Second-order bounds on the spin population of Si in triplet MgSi

MgSi has a bond of 2.56 Å, with z pointing from Mg to Si. Ĥ is the Coulomb Hamiltonian of 6 electrons (20 more are frozen) in 8 orbitals: 7σ² 8σ² 3π² of Hartree–Fock (ROHF) in cc-pVTZ, and the 4 virtual combinations closest to the ANO-RCC-MB space. Its rounded integrals define a finite-basis problem, not the continuum one. Energies are in Eh, with totals counted from E(ROHF) = −488.472 Eh. The spin-averaged Fock levels are 7σ −0.540 (80% on Si), 8σ −0.269 (61% on Mg), 3π −0.097 (90% on Si), 9σ 0.003 (60% on Mg), 4π 0.090 (90% on Mg) and 10σ 0.240 (59% on Mg). Percentages are uncertified weights of orbitals on atoms and, below, of vectors in excitations i → a of the ROHF determinant (only the largest are listed).

ψ is the lowest of 384 ³A₂ states (in C₂v), and A is the spin population of Si, n↑ − n↓ on that atom for the largest S_z. Operators are projected on these states. Atomic orbitals are the valence ANO-RCC-MB functions, projected on the active orbitals and Löwdin-orthogonalized. Enclose ⟨A⟩ in ψ with a width quadratic in the error of the trial states φ: Ritz vectors in the Hartree–Fock determinant's Krylov spaces. A sharp floor under the second level may be used. Bounds are rounded outwards. Widths are taken from the printed bounds; other table entries, intermediate steps and diagnostics use unrounded values.

As exceptions, shares of the width and ratios quoted in the text come from the printed numbers. The bound s on the sine of φ's angle to ψ is rounded up.

The one-electron matrix of n↑ has the rounded eigenvalues 0 (×4), 1 (×4). Filling the unrounded ones from either end with 4 up spins and 2 down spins gives A₋ = −2 ≤ A ≤ A₊ = 4. The second ³A₂ level (80% 8σ → 9σ), rounded down, is β = 0.026. A verified Cholesky factorization of Ĥ − β plus a rank-one term proves that only ψ lies below it (this step needs the whole matrix, and is not timed below). Let E and a be the means in φ, r = (Ĥ − E)φ, σ = ‖r‖ and f = (A − a)φ. By Temple and Eckart, the sine of φ's angle to ψ is at most s = σ/√(σ² + (β − E)²).

For x ⊥ φ, subtracting [Ĥ, |x⟩⟨φ| − |φ⟩⟨x|] from A leaves ⟨A⟩ unchanged since ψ is an eigenstate (the hypervirial theorem). In φ, the mean becomes a′ = a − 2⟨r, x⟩ and the spread ρ = ‖f − Kx‖, where K is Ĥ − E projected off φ. Splitting ψ along and across φ then puts ⟨A⟩ between a′ ∓ 2sρ + s²(A∓ − a′ ∓ 2σ‖x‖), and solving Kx ≈ f removes the term linear in s.

Krylov 12 has E = −0.0519 and σ = 0.003466, so s = 0.003466/√(0.003466² + 0.0779²) ≈ 0.0445. It has a = 1.8777, ‖f‖ = 0.7596 and ⟨r, f⟩ = −0.000532. On f, K has mean 0.21603 and root mean square 0.29241, so the best multiple is x = (0.21603/0.29241²) f = 2.53 f, with ρ = 0.7596×√(1 − (0.21603/0.29241)²) ≈ 0.512. With x minimizing ρ among m vectors f, Kf, …:
m | ms | ρ | ‖x‖ | a′ | 2sρ | lower | upper
0 | – | 0.760 | 0 | 1.8777 | 0.0675 | 1.80 | 1.95
1 | 0.3 | 0.512 | 1.92 | 1.8804 | 0.0455 | 1.82 | 1.94
2 | 1 | 0.322 | 4.15 | 1.8847 | 0.0286 | 1.848 | 1.918
4 | 2 | 0.172 | 5.86 | 1.8883 | 0.0153 | 1.865 | 1.908
8 | 4 | 0.0394 | 6.91 | 1.8905 | 0.00350 | 1.879 | 1.899
16 | 5 | 0.00138 | 7.02 | 1.8906 | 0.000122 | 1.882 | 1.896
32 | 7 | 1.16×10⁻⁷ | 7.02 | 1.8906 | 1.04×10⁻⁸ | 1.882 | 1.895

At m = 16 the bounds are 1.8906 − 0.000122 − 0.00198×(3.891 + 0.049) and 1.8906 + 0.000122 + 0.00198×(2.109 + 0.049). The two terms in ρ are then 1.7% of the width, against 90% at m = 0. The last x is 47% 8σ → 9σ, 32% 3π → 4π and 6.8% 8σ 3π → 9σ 4π, and its largest contributions to a′ − a are 0.0061 (8σ → 9σ), 0.0046 (3π → 4π) and 0.00080 (8σ 3π → 4π 10σ).

Diagonalization gives 1.89049, from which these errors are counted. Each row uses the first m within 15% of its best width, and the last column divides its width by 0.0917, the distance from ROHF's 1.7988 to the uncertified true 1.8905 (A₋ or A₊ marks a bound no better than that):
φ | dimension | σ | s | error of a | of the last a′ | width at m = 0 | m used | lower | upper | relative width
ROHF | 1 | 0.151 | 0.986 | −0.092 | 0.35 | 6.0 | 0 | A₋ | A₊ | 65
Krylov 2 | 2 | 0.0799 | 0.785 | −0.070 | 0.031 | 5.7 | 0 | −1.7 | A₊ | 62
Krylov 4 | 4 | 0.0401 | 0.476 | −0.067 | 0.011 | 2.9 | 8 | 0.8 | 2.6 | 20
Krylov 6 | 6 | 0.0237 | 0.297 | −0.061 | 0.0066 | 1.5 | 8 | 1.48 | 2.14 | 7.2
Krylov 8 | 8 | 0.0114 | 0.147 | −0.046 | 0.0029 | 0.59 | 16 | 1.80 | 1.95 | 1.6
Krylov 12 | 12 | 0.00347 | 0.0445 | −0.013 | 0.00013 | 0.15 | 16 | 1.882 | 1.896 | 0.15
Krylov 16 | 16 | 0.000822 | 0.0106 | −0.0031 | 7.3×10⁻⁶ | 0.033 | 16 | 1.89003 | 1.89076 | 0.0080

For ROHF and Krylov 2 the commutator gains less than 15%. From Krylov 2 to Krylov 16, s falls 74-fold, the plain width 170-fold and the corrected one 7800-fold. The ROHF value, 1.798788, is first excluded by Krylov 8, and Krylov 16 proves that correlation in this space raises ⟨A⟩ by 0.09124 to 0.09198. ⟨A⟩ is positive, as Krylov 4 is the first to prove. Of the uncertified shift, 0.0917, changes of spin occupation (chiefly 7σ +0.008, 8σ +0.027, 3π −0.080, 9σ +0.013 and 4π +0.030) supply −0.0460. The other 0.1377 is off-diagonal, A_pq times the spin density matrix, with its largest terms from 8σ–9σ (2×0.379×0.228 ≈ 0.17) and 3π–4π (4×0.301×(−0.0439) ≈ −0.053).

Changing Mg–Si from 2.56 Å, with new orbitals, Krylov 16 gives:
Mg–Si | ROHF | range | s | m | ρ | a′ | lower | upper
2.20 Å | 1.652 | [−2, 4] | 0.0048 | 16 | 0.00095 | 1.79730 | 1.79720 | 1.79736
3.00 Å | 1.918 | [−2, 4] | 0.0056 | 32 | 2.9×10⁻⁷ | 1.96856 | 1.96843 | 1.96863
3.50 Å | 1.973 | [−2, 4] | 0.0022 | 16 | 0.00041 | 1.998789 | 1.998769 | 1.998800
4.10 Å | 1.993 | [−2, 4] | 0.0012 | 16 | 0.00015 | 2.0015254 | 2.0015199 | 2.0015283

So ⟨A⟩ rises at each step from 2.20 Å to 4.10 Å.